Two atoms in a one-dimensional trap with a point barrier

Atoms A and B of masses 1 and 6 move on a continuous line, each in a harmonic trap with ħ = ω = 1, at whose centre sits a fixed point barrier C. Pairs repel by gδ(x − x′), with g(AB) = 1, g(AC) = 5 and g(BC) = 5. E is the lowest level of odd parity.

Bounds are rounded outwards (lower ones down, upper ones up). Gaps come from the printed numbers.

In mass-scaled coordinates this is a plane oscillator, where a pair of reduced mass μ makes a δ line of strength γ = g√μ: 1√(6/7) = 0.92582 for AB, 5√1 = 5.0000 for AC and 5√6 = 12.247 for BC. Each ordering fills a wedge of angle φ, with cos²φ = (6/7) × 1/1² = 6/7 (22.208°) for BAC, cos²φ = (6/7) × 6/6² = 1/7 (67.792°) for ABC and φ = 90° for ACB. Free levels are 2, 2, 4, 4, 4, 4, 6, 6, …, and hard cores on all three pairs give 1 + 180°/90.000° in ACB, so 2 ≤ E ≤ 3.

In the free states with (1, 0) and (0, 1) quanta along and across AB, √π V = 0.92582 × [[1, 0], [0, 0]] + 5.0000 × [[6/7, 0.3499], [0.3499, 1/7]] + 12.247 × [[1/7, −0.3499], [−0.3499, 6/7]] ≈ [[6.961, −2.536], [−2.536, 11.212]], with eigenvalues 5.778 and 12.395, so first order estimates 2 + 5.778/√π = 5.260, beyond even the hard-core value.

Weinstein weakens each line by letting it act on only n Hermite modes. With G their free resolvent, each negative eigenvalue of 1/γ + G(ε) is a level lifted above ε. Take ε = 2.85 and the mode x exp(−x²/2), which leaves 1.35 for the motion across. On one line G = Γ(−0.425)/2Γ(0.075) = −0.1421. Between lines whose directions differ by θ, √π G = Σⱼ C(2j, j) 4⁻ʲ cos²ʲ⁻¹θ (cos²θ − 2j sin²θ)/(2j + 2 − ε):
AB and AC, θ = 22.208°: √(6/7) × [−1/0.85 + (2/7)/1.15 + (9/98)/3.15 − (135/2744)/7.15 + …], so the whole series gives G = −0.5069
AB and BC, θ = 67.792°: √(1/7) × [−1/0.85 − (11/14)/1.15 − (69/392)/3.15 − (25/784)/5.15 − 0.00535/7.15 + …], so G = −0.4100
AC and BC, θ = 180° − 90.000°: G = 0 at a right angle.
On AB, AC and BC, 1/γ + G = [[1.0801 − 0.1421, −0.5069, −0.4100], [−0.5069, 0.2000 − 0.1421, 0], [−0.4100, 0, 0.0816 − 0.1421]], with eigenvalues −0.334, −0.0059 and 1.27. Of two free levels under 2.85, none can stay, so E ≥ 2.85. At 2.9, [[0.988, −0.467, −0.403], [−0.467, 0.108, 0], [−0.403, 0, −0.011]] lifts one of two, too few.

Rayleigh–Ritz with polynomials in each wedge's polar coordinates gives upper bounds. Gaps are relative to the shift from 2, about 0.856.
n | trial functions | lower | upper | gap | time
1 | hard cores | 2.85 | 3.00 | 18% | 70 ms
2 | 18 | 2.8556 | 2.8639 | 0.97% | 90 ms
4 | 60 | 2.855699 | 2.855715 | 0.0019% | 0.12 s
8 | 126 | 2.8557054 | 2.8557070 | 0.00019% | 0.25 s
16 | 270 | 2.85570658 | 2.85570690 | 3.7×10⁻⁵% | 0.81 s
So 2.85570658 ≤ E ≤ 2.85570690. Eight modes give 2.796 without AB (whose trial ⟨V⟩ is 0.008), 2.283 without AC (whose trial ⟨V⟩ is 0.094) and 2.042 without BC (whose trial ⟨V⟩ is 0.035).

The same methods enclose the other low levels of this symmetry.
level | free | bounds (lower at n = 8) | all cores hard
second | 2 | [3.152574, 3.152611] | 1 + 180°/67.792° ≈ 3.655 in ABC
third | 4 | [4.781886, 4.781893] | 3 + 180°/90.000° ≈ 5.000 in ACB
fourth | 4 | [4.833766, 4.833771] | 1 + 360°/90.000° ≈ 5.000 in ACB
fifth | 4 | [5.09282, 5.09296] | 3 + 180°/67.792° ≈ 5.655 in ABC
sixth | 4 | [5.322924, 5.322937] | 1 + 360°/67.792° ≈ 6.310 in ABC

Scaling all couplings:
g(AB), g(AC), g(BC) | lower at n = 16 | upper
0.1, 0.5, 0.5 | 2.2716473 | 2.2716474
0.5, 2.5, 2.5 | 2.7252973 | 2.7252977
2, 10, 10 | 2.9252960 | 2.9252965
10, 50, 50 | 2.9843663 | 2.9843668